Testing a local energy checked on a grid for a three-term power-law potential in two dimensions

(a) A particle in two dimensions has H = −∇² + V with V = r²/4 + 4r − 4/r (ħ²/2m = 1). E₀ is its lowest energy with angular momentum ℓ = 1. Writing ψ = re^(iθ)f(r) makes f a radial function in 4 dimensions, with ∇²f = f″ + 3f′/r and weight r³. Let C be the least value of Hξ/ξ at r = 1/2, 1 and 2, where ξ > 0 stands for f and has −ξ′/ξ = 2r/3 + 5/3. Prove or refute the claim E₀ ≥ C.
(b) As in (a), with V = r²/4 + 4r − 6/r and −ξ′/ξ = r + 3/2.
(c) As in (a), with V = r²/4 + 4r − 16/r and −ξ′/ξ = r + 3.

Bounds are rounded outwards (lower ones down, upper ones up), energy variances are rounded up, and in the proof C is rounded towards E₀. Gaps and percentages come from the rounded numbers as printed.

(a) The local energy is r²/4 + 4r − 4/r + (8/3 + 5/r) − (4r²/9 + 20r/9 + 25/9) = −7r²/36 + 16r/9 − 1/9 + 1/r, with the values
  r = 1/2: −7/144 + 8/9 − 1/9 + 2 = 131/48
  r = 1: −7/36 + 16/9 − 1/9 + 1 = 89/36
  r = 2: −7/9 + 32/9 − 1/9 + 1/2 = 19/6
so C = 89/36 < 2.473. But at r = 12 it is −28 + 64/3 − 1/9 + 1/12 = −241/36, which is lower, so Barta's inequality with ξ does not give C.

Let E₁ be the next level in this sector. The Coulomb potential V₀ = −12/r has levels eₙ = −144/(2n + 3)². Since
  r(V − V₀ − 104/9) = r³/4 + 4r² − 104r/9 + 8 = (r − 4/3)²(r/4 + 9/2) + r²/6 ≥ 0
min–max gives E₁ ≥ −144/25 + 104/9 = 1304/225 > 17/3. If E₁ ≥ ρ, then (H − E₀)(H − ρ) ≥ 0, so a state of mean energy η < ρ and variance σ² gives Temple's bounds η − σ²/(ρ − η) ≤ E₀ ≤ η.

For f = (1 + 2r)φ with φ = e^(−3r), (H − 3)f = (r³/2 + 33r²/4 − 20r + 10 − 1/r)φ. Averaging over the normalized φ², ⟨rⁿ⁺¹⟩/⟨rⁿ⟩ = (n + 4)/6, so ⟨1/r²⟩ = 6, ⟨1/r⟩ = 2, ⟨r⟩ = 2/3, ⟨r²⟩ = 5/9, ⟨r³⟩ = 5/9, ⟨r⁴⟩ = 35/54, ⟨r⁵⟩ = 70/81 and ⟨r⁶⟩ = 35/27. Then
  ‖f‖² = ⟨4r² + 4r + 1⟩ = 20/9 + 8/3 + 1 = 53/9
  (f, (H − 3)f) = ⟨r⁴ + 17r³ − 127r²/4 + 8 − 1/r⟩ = 35/54 + 85/9 − 635/36 + 8 − 2 = −167/108
  ‖(H − 3)f‖² = ⟨r⁶/4 + 33r⁵/4 + 769r⁴/16 − 320r³ + 564r² − 833r/2 + 140 − 20/r + 1/r²⟩ = 35/108 + 385/54 + 26915/864 − 1600/9 + 940/3 − 833/3 + 140 − 40 + 6 = 2155/864
so η = 3 + (−167/108)/(53/9) = 1741/636 and σ² = (2155/864)/(53/9) − (167/636)² < 0.355. Thus E₀ ≥ 1741/636 − 0.355/(17/3 − 1741/636) > 2.616. That exceeds C, so the claim is true here.

So 2.616 ≤ E₀ ≤ 2.738, a gap of 2.5% of the kinetic energy (4.85). Numerically (uncertified) E₀ ≈ 2.7136. On the same scale the lower bound misses it by 2.0%, and the upper by 0.50%. C ≈ 2.4722 lies below the numerical E₀ by 5.0% of that scale.

(b) The local energy is r²/4 + 4r − 6/r + (4 + 9/(2r)) − (r² + 3r + 9/4) = −3r²/4 + r + 7/4 − 3/(2r), with the values
  r = 1/2: −3/16 + 1/2 + 7/4 − 3 = −15/16
  r = 1: −3/4 + 1 + 7/4 − 3/2 = 1/2
  r = 2: −3 + 2 + 7/4 − 3/4 = 0
so C = −15/16 < −0.937. But at r = 1/6 it is −1/48 + 1/6 + 7/4 − 9 = −341/48, which is lower, so Barta's inequality with ξ does not give C.

For real W(r), integrating ‖f′ + Wf‖² by parts gives H = A†A + U, with A = d/dr + W and U = V + div W − W², where div W = W′ + 3W/r (it is enough to treat f that vanish near r = 0). As A†A ≥ 0, E₀ ≥ inf U, and a number lies under U if the difference can be written with no negative term. With W = br + a, U = (1/4 − b²)r² + (4 − 2ab)r + 4b − a² + (3a − 6)/r, and inf U is largest near a = 2.21 and b = 0.500. For W = r/2 + 9/4,
  div W = 2 + 27/(4r) and W² = r²/4 + 9r/4 + 81/16
  U = 7r/4 − 49/16 + 3/(4r)
  r(U + 63/80) = 7r²/4 − 91r/40 + 3/4 = (7/4)(r − 13/20)² + 17/1600 ≥ 0
so E₀ ≥ −63/80 > −0.788. That exceeds C, so the claim is true here.

Upper bound. The mean energy of any trial state is at least E₀. The state f = e^(−ar) has ⟨rⁿ⁺¹⟩/⟨rⁿ⟩ = (n + 4)/(2a), and kinetic energy a². So ⟨H⟩ = a² + 5/(4a²) + 8/a − 4a, which has a minimum near a = 2.64, and a = 5/2 gives E₀ ≤ 25/4 + 1/5 + 16/5 − 10 = −7/20 = −0.35.

A more flexible state does better. Take f = (1 + 2r)φ with φ = e^(−7r/2), so that f′/φ = −7r − 3/2. Averaging over the normalized φ², ⟨rⁿ⁺¹⟩/⟨rⁿ⟩ = (n + 4)/7, so ⟨1/r⟩ = 7/3, ⟨r⟩ = 4/7, ⟨r²⟩ = 20/49, ⟨r³⟩ = 120/343 and ⟨r⁴⟩ = 120/343. Then
  norm = ⟨4r² + 4r + 1⟩ = 80/49 + 16/7 + 1 = 241/49
  kinetic = ⟨49r² + 21r + 9/4⟩ = 20 + 12 + 9/4 = 137/4
  potential = ⟨r⁴ + 17r³ + 65r²/4 − 20r − 24 − 6/r⟩ = 120/343 + 2040/343 + 325/49 − 80/7 − 24 − 14 = −12519/343
and E₀ ≤ (137/4 − 12519/343)/(241/49) = −3085/6748 < −0.457.

So −0.788 ≤ E₀ ≤ −0.457, a gap of 4.8% of the kinetic energy (6.84). Numerically (uncertified) E₀ ≈ −0.4650. On the same scale the lower bound misses it by 4.7%, and the upper bounds −0.350 and −0.457 by 1.7% and 0.12%. C = −0.9375 lies below the numerical E₀ by 6.9% of that scale.

(c) The local energy is r²/4 + 4r − 16/r + (4 + 9/r) − (r² + 6r + 9) = −3r²/4 − 2r − 5 − 7/r, with the values
  r = 1/2: −3/16 − 1 − 5 − 14 = −323/16
  r = 1: −3/4 − 2 − 5 − 7 = −59/4
  r = 2: −3 − 4 − 5 − 7/2 = −31/2
so C = −323/16 > −20.19. But at r = 1/6 it is −1/48 − 1/3 − 5 − 42 = −2273/48, which is lower, so Barta's inequality with ξ does not give C.

The state f = e^(−ar) has ⟨rⁿ⁺¹⟩/⟨rⁿ⟩ = (n + 4)/(2a), and kinetic energy a². So ⟨H⟩ = a² + 5/(4a²) + 8/a − 32a/3, which has a minimum near a = 5.47, and a = 5 gives E₀ ≤ 25 + 1/20 + 8/5 − 160/3 = −1601/60 < −26.68. That is less than C, so the claim is false.

A valid lower bound. With W = a, U = r²/4 + 4r − a² + (3a − 16)/r, and inf U is largest near a = 5.44. For W = 27/5,
  div W = 81/(5r) and W² = 729/25
  U = r²/4 + 4r − 729/25 + 1/(5r)
  r(U + 137/5) = r³/4 + 4r² − 44r/25 + 1/5 = (484/125)(r − 5/22)² + r³/4 + 16r²/125 ≥ 0
so E₀ ≥ −137/5 = −27.4.

So −27.40 ≤ E₀ ≤ −26.68, a gap of 2.4% of the kinetic energy (30.0). Numerically (uncertified) E₀ ≈ −26.927. On the same scale the lower bound misses it by 1.6%, and the upper by 0.82%. C ≈ −20.188 lies above the numerical E₀ by 22% of that scale.